Two-sided bounds on the π ionization energies of fumaronitrile

Fumaronitrile, C₄H₂N₂, is the planar all-trans zigzag CH(CN)–CH(CN), numbered 1 to 2 in that order, with C3–N4 on C1 and C5–N6 on C2. Its chain bonds lie in the yz plane at ±30° to +y, with the even atoms towards +z, and all its angles are 120° (180° at a triple bond), with the zigzag continued by the CN on C1 and the CN on C2. Its bonds, and their symmetric copies, are C1–C2 = 1.35, C1–C3 = 1.43, C3–N4 = 1.16 and C–H = 1.09 Å. Ĥ is the Coulomb Hamiltonian of 6 π electrons (34 more are frozen) in 6 orbitals: π₁² π₂² π₃² of Hartree–Fock (RHF) in cc-pVDZ, and the 3 virtual π combinations closest to the STO-3G space. Its rounded integrals define a finite-basis problem, not the continuum one. Energies are in eV, with totals counted from E(RHF) = −261.513 Eh. The Fock levels are π₁ −15.37 (20% each on C1 and C2), π₂ −14.05 (25% each on C3 and C5), π₃ −11.16 (27% each on C1 and C2), π₄ 2.84 (30% each on C1 and C2), π₅ 8.82 (27% each on C3 and C5) and π₆ 10.86 (20% each on C3 and C5). Percentages are uncertified weights of orbitals on atoms and, below, of vectors in excitations i → a of the RHF determinant (only the largest are listed).

ψ is the lowest of 92 ¹Ag states (in C₂h). Bound the vertical ionization energies I₁ ≤ I₂ ≤ …, counted within each symmetry, to ²Au and ²Bg states of C₄H₂N₂⁺ in the same orbitals, with trial spaces of up to n + 1 holes and n particles (1h, 2h1p, …) and sharp floors under higher levels. Bounds are rounded outwards. Widths are taken from the printed bounds; other table entries, intermediate steps and diagnostics use unrounded values.

As exceptions, the intervals for I + ε and comparisons between bounds come from the printed numbers. In the tables, the Ritz value θ₁ is an upper bound, and so is rounded up.

A converged Temple bound fixes ψ's energy at −2.2062. Counted from there, Ritz values θ_j are upper bounds on I_j. Let W be the Gram matrix of their residuals, with W₁₁ = σ₁². Let β_m be level m + 1, rounded down after an untimed diagonalization and proved by a Cholesky factorization, so that I_(m+1) ≥ β_m. If θ_m < β_m, the eigenvalues of the m×m matrix θ_j δ_jk − W_jk/√((β_m − θ_j)(β_m − θ_k)) are lower bounds on I₁ to I_m (Lehmann; Temple for m = 1).

²Au has 105 states, beginning with 91% π₃ hole, 80% π₁ hole, 30% π₂ π₃ → π₄ and 64% π₂ π₃ → π₄, and β₁ = 15.02, β₂ = 20.06 and β₃ = 20.31. The bare π₃ hole has θ = 11.161 + 2.206, and 22% of its variance is from 2h1p terms; its largest part is 13% π₁ π₂ π₃ → π₅ π₆. At 3h2p, θ₁ = 11.540, θ₂ = 15.166, W₁₁ = 2.938, W₂₂ = 4.794 and |W₁₂| = 0.01353. Temple gives I₁ ≥ 11.540 − 2.938/(15.02 − 11.540) ≈ 10.69. For m = 2 the diagonal is 11.540 − 2.938/8.520 = 11.20 and 15.166 − 4.794/4.894 = 14.19, and the coupling 0.01353/√(8.520×4.894) = 0.00210, so I₁ ≥ 11.19 and I₂ ≥ 14.18.
space | size | ms | θ₁ | σ₁ | I₁ ≥ (m = 1) | I₁ ≥ (m = 2) | I₁ ≥ (m = 3) | I₂ without β₁
1h | 2 | 0.5 | 13.37 | 6.43 | −11.69 | 0.34 | – | [7.25, 17.58]
2h1p | 15 | 0.6 | 12.72 | 5.52 | −0.53 | 8.15 | – | [8.69, 16.39]
3h2p | 53 | 1 | 11.54 | 1.71 | 10.69 | 11.19 | – | [14.18, 15.17]
4h3p | 90 | 1 | 11.50 | 1.16 | 11.11 | 11.33 | 11.28 | [14.74, 15.06]
5h4p | 104 | 2 | 11.4695 | 0.0712 | 11.4680 | 11.4688 | 11.4688 | [15.0182, 15.0207]
At 2h1p, m = 2 is 2.9 times as tight as Temple.

²Bg has 105 states, beginning with 82% π₂ hole, 73% π₃² → π₄, 28% π₁ π₃ → π₄ and 38% π₁ π₃ → π₄, and β₁ = 17.24, β₂ = 20.18 and β₃ = 21.14. The bare π₂ hole has θ = 14.046 + 2.206, and 17% of its variance is from 2h1p terms; its largest part is 18% π₁ π₂ π₃ → π₄ π₆. At 2h1p, Temple gives I₁ ≥ 15.245 − 5.360²/(17.24 − 15.245) ≈ 0.84.
space | size | ms | θ₁ | σ₁ | I₁ ≥ (m = 1) | I₁ ≥ (m = 2) | I₁ ≥ (m = 3)
1h | 1 | 0.4 | 16.26 | 6.28 | −23.66 | – | –
2h1p | 15 | 0.6 | 15.25 | 5.36 | 0.84 | 3.61 | –
3h2p | 52 | 0.9 | 14.08 | 2.03 | 12.77 | 10.95 | −1.33
4h3p | 90 | 1 | 13.99 | 1.17 | 13.57 | 13.76 | 13.79
5h4p | 103 | 2 | 13.9602 | 0.124 | 13.9554 | 13.9576 | 13.9579
At 4h3p, m = 3 is 2.1 times as tight as Temple. At 3h2p, m = 3 is 12 times looser than Temple.

The best bounds, including those from β, compare with Koopmans' theorem (ε is the Fock level, as rounded) as follows, for the distinct tabulated levels enclosed to within 2 eV:
state | largest part | I | width/I | Koopmans' −ε | I + ε
1 ²Au | 91% π₃ hole | [11.4688, 11.4695] | 0.0061% | 11.16 | [0.3088, 0.3095]
1 ²Bg | 82% π₂ hole | [13.9579, 13.9602] | 0.016% | 14.05 | [−0.0921, −0.0898]
2 ²Au | 80% π₁ hole | [15.02, 15.0207] | 0.0047% | 15.37 | [−0.3500, −0.3493]